Flux 0 or π in the Hubbard model on a chain with triangles, 8-rings and five sites per cell

Spin-½ electrons move on an infinite one-dimensional lattice with sites A, B, C, D and E in each cell. Each cell's bonds, with the far end's cell offset in brackets, are of four types:
  α: A–E, E–A(1)
  β: B–D
  γ: B–E, D–E
  δ: C–B(1), D–C(1)
Coordination numbers are 2 for A and C, 3 for B and D, and 4 for E.

  H = −Σ_bonds t T_ij + Σ_sites U d_i,

with T_ij = Σ_σ (c†_iσ c_jσ + h.c.), n_i = n_i↑ + n_i↓ and d_i = n_i↑ n_i↓. Here t = 1 and U = 2. In a second model t has the opposite sign on D–E, in every cell. Which has the lower ground-state energy per site e, at n = 4/5, 1, 6/5, 8/5 and 9/5 electrons per site?

Bounds are rounded outwards (lower ones down, upper ones up). Gaps come from the printed numbers.

Only the product of signs around a ring matters. The mean diagonal element of the k-th power of the matrix −t_ij sums closed walks of k steps. For k = 2 to 5 it is 2.8, −1.2, 14 and −14 in the first model, and 2.8, 1.2, 14 and 14 in the second, so rings of three sites tell them apart.

Lower bounds come from Anderson's argument. In a symmetry-averaged state equivalent terms have equal means, so one cell of H − μ Σ n_i has the same mean as any cluster operator h with the same total coefficient for each type of term. That mean is at least the lowest level of h over all particle numbers, or the sum of these if several clusters share h. The equivalent sites are B ~ D. In the second model the symmetries may change signs of c, so within a type a hopping on a reversed bond counts with a minus sign. The coefficients are optimized on the sites B0 D0 E0 C1 (I) and A0 E0 A1 E1 (II), and then on C0 A1 B1 D1 E1 A2 C2 B3, there with T_ij and S_i·S_j allowed on further pairs (S_i the spin at i), in 17 s a point. Sites are named by position, so B1 is site B of cell 1. Upper bounds are from matrix-product states of bond dimension up to 56. The gap between the two is given relative to the energy that the upper bound gains over uncorrelated sites, filled at random so as to minimize just the on-site terms.

For the first model at n = 6/5, with sites numbered from 1 as listed, the coefficients on four sites, at μ = 2.4, round to
  h on I = −T_12 − 0.68 T_13 − 1.32 T_23 − 2 T_24 + 0.34 d_1 + 3.66 d_2 + 2 d_4 + 0.78 d_3 − 0.76 n_1 − 4.04 n_2 − 2.4 n_4 − 1.08 n_3.
  h on II = −0.48 T_12 − 0.9 T_23 − 0.62 T_34 + 0.11 d_1 + 1.89 d_3 + 1.2 d_2 + 0.02 d_4 − 0.28 n_1 − 2.12 n_3 − 1.14 n_2 − 0.18 n_4.
With 0, 1, 2, … electrons the lowest levels are about 0.00, −5.85, −10.37, −12.06, −13.326, −13.331, −13.10, −11.89, −9.78 on I; 0.00, −2.79, −4.83, −5.45, −6.006, −6.010, −5.987, −5.29, −4.22 on II. The proved minima give e ≥ [−13.3306 − 6.0104 + 2.4 × 6]/5 ≥ −0.989. A separate certificate, not shown, has less rounded coefficients, and its own minima over all particle numbers give −0.988.

For the second, the coefficients on four sites, at μ = 1.73, round to
  h on I = −T_12 − 0.37 T_13 + 1.63 T_23 − 2 T_24 + 0.26 d_1 + 3.74 d_2 + 2 d_4 + 1.05 d_3 + 0.15 n_1 − 3.61 n_2 − 1.73 n_4 − 0.35 n_3.
  h on II = −0.59 T_12 − 0.91 T_23 − 0.5 T_34 + 0.34 d_1 + 1.66 d_3 + 0.87 d_2 + 0.08 d_4 − 0.37 n_1 − 1.36 n_3 − 1.16 n_2 − 0.22 n_4.
The levels are about 0.00, −5.38, −9.26, −9.91, −10.054, −10.052, −9.70, −7.19, −4.03 on I; 0.00, −2.32, −4.20, −4.83, −5.353, −5.348, −5.26, −4.46, −3.27 on II. The proved minima give e ≥ [−10.0542 − 5.3530 + 1.73 × 6]/5 ≥ −1.006. A separate certificate with less rounded coefficients gives −1.005.

The table's other lower bounds, including all those on 8 sites, come from separate certificates that are not shown. Unless stated otherwise, what follows uses the better lower bound in each row.
n | model | lower bound, 4 sites | lower bound, 8 sites | upper bound | uncorrelated sites | gap
4/5 | first | −1.405 | −1.231 | −1.075 | 0 | 15%
4/5 | second | −1.388 | −1.205 | −1.035 | 0 | 16%
1 | first | −1.302 | −1.098 | −0.939 | 0 | 17%
1 | second | −1.302 | −1.098 | −0.947 | 0 | 16%
6/5 | first | −0.988 | −0.805 | −0.655 | 0.400 | 14%
6/5 | second | −1.005 | −0.831 | −0.694 | 0.400 | 13%
8/5 | first | 0.326 | 0.347 | 0.459 | 1.200 | 15%
8/5 | second | 0.095 | 0.209 | 0.256 | 1.200 | 5.0%
9/5 | first | 1.135 | 1.136 | 1.168 | 1.600 | 7.4%
9/5 | second | 1.011 | 1.025 | 1.070 | 1.600 | 8.5%

The second energy minus the first lies, at
  n = 4/5: between −1.205 + 1.075 = −0.13 and −1.035 + 1.231 = 0.196, so these bounds do not decide. The trial energies differ by 0.04.
  n = 1: between −1.098 + 0.939 = −0.159 and −0.947 + 1.098 = 0.151, so these bounds do not decide. The trial energies differ by −0.008.
  n = 6/5: between −0.831 + 0.655 = −0.176 and −0.694 + 0.805 = 0.111, so these bounds do not decide. The trial energies differ by −0.039.
  n = 8/5: between 0.209 − 0.459 = −0.25 and 0.256 − 0.347 = −0.091, so the second model is lower.
  n = 9/5: between 1.025 − 1.168 = −0.143 and 1.070 − 1.136 = −0.066, so the second model is lower.
The 4-site bounds already decide n = 8/5 and 9/5.